Free energy of the Potts lattice gas on the square lattice with two types of bond

The infinite square lattice has a site at each integer (x,y). Sites that differ by (1,0) share a bond of type 1, and those that differ by (0,1) share a bond of type 2. Each site is empty (0, with n = 0) or holds a particle a, b or c (n = 1). sᵢⱼ is 1 for two particles of the same species and otherwise 0. The Boltzmann weight has a factor (1/3)^sᵢⱼ for each bond of type 1, (1/4)^sᵢⱼ for each bond of type 2 and 5^nᵢ for each site. Bound κ = lim Z^(1/N), where Z sums these weights on a rectangle of N sites with free boundaries. The free energy per site is −kT ln κ.

Bounds are rounded outwards (lower ones down, upper ones up), and the gaps between them come from the printed numbers.

Let λₙ and μₙ be the growth factors of Z per row on an open strip and on a cylinder, with rows of n sites along x. Building Z column by column instead uses a matrix S that is symmetric, because the weights are mirror symmetric. Rayleigh's principle for S, with half of a strip as trial vector, gives κ^(n−m) ≥ λₙ/λₘ for odd m < n, and tr Sⁿ gives κⁿ ≤ μₙ for even n (Calkin–Wilf).

Each growth factor is the top eigenvalue of a transfer matrix T. Rows equivalent under spatial symmetry, exchanging b with c or exchanging a with b form one class. Entry (i, j) sums the weights of all rows of class j that can follow one of class i.

Strip of 1, on 0, a: 4T = [4 60; 4 45], so λ₁ = (49 + √2641)/8 ≈ 12.549.
Strip of 2, on 00, 0a, aa, ab: 16T = [16 480 400 2400; 16 420 300 1800; 16 360 275 1200; 16 360 200 1425] maps (44, 34, 25, 27) to (91824, 71084, 52219, 56419), so 91824/44 ≤ 16λ₂ ≤ 71084/34. Numerically, λ₂ ≈ 130.61.
Cylinder of 2, joined both ways round, on 00, 0a, aa, ab: 48T = [48 1440 400 7200; 48 1260 300 5400; 48 1080 275 3600; 48 1080 200 4275] maps (32, 25, 18, 20) to (188736, 146436, 105486, 117636), so 146436/25 ≤ 48μ₂ ≤ 188736/32. Numerically, μ₂ ≈ 122.41.

Each eigenvalue lies between a Rayleigh quotient and the largest ratio (Tv)ᵢ/vᵢ of a positive vector (Collatz–Wielandt), and what follows uses those enclosures unrounded, or the exact values. The table takes the best m, and gives the least gap so far in ln κ over the estimated entropy, Δ ≈ 1.2 per site. The time at n = 5 includes finding μ₅.
n | m | κ ≥ | κ ≤ | gap/Δ | time
2 | 1 | 10.4079 | 11.0640 | 5.1% | <0.01 s
3 | 1 | 10.4302 | – | 4.9% | <0.01 s
4 | 3 | 10.4516 | 10.4870 | 0.28% | <0.01 s
5 | 3 | 10.4516 | – | 0.28% | 0.01 s
6 | 5 | 10.4516 | 10.4550 | 0.027% | 0.07 s
7 | 5 | 10.4516 | – | 0.027% | 0.1 s
8 | 7 | 10.45164 | 10.45204 | 0.0032% | 2 s
9 | 7 | 10.45164 | – | 0.0032% | 2 s

Parity matters here: λ₃/λ₂ = 10.45259 exceeds κ and μ₃^(1/3) = 10.310 is below κ. Strips and cylinders with rows along y give 10.4516 ≤ κ ≤ 10.4575 up to n = 6.

Altogether 10.45164 ≤ κ ≤ 10.45204, so 2.346758 ≤ ln κ ≤ 2.346798. With all weights raised to the powers 1 ∓ 0.02, μ₈ gives κ ≤ 10.20820 and κ ≤ 10.70358. As ln κ is convex in that power, chords to κ ≥ 10.45164 bound its slope, the mean log weight per site: 1.178 ≤ ⟨ln w⟩ ≤ 1.191. So the entropy has 1.155 ≤ ln κ − ⟨ln w⟩ ≤ 1.169.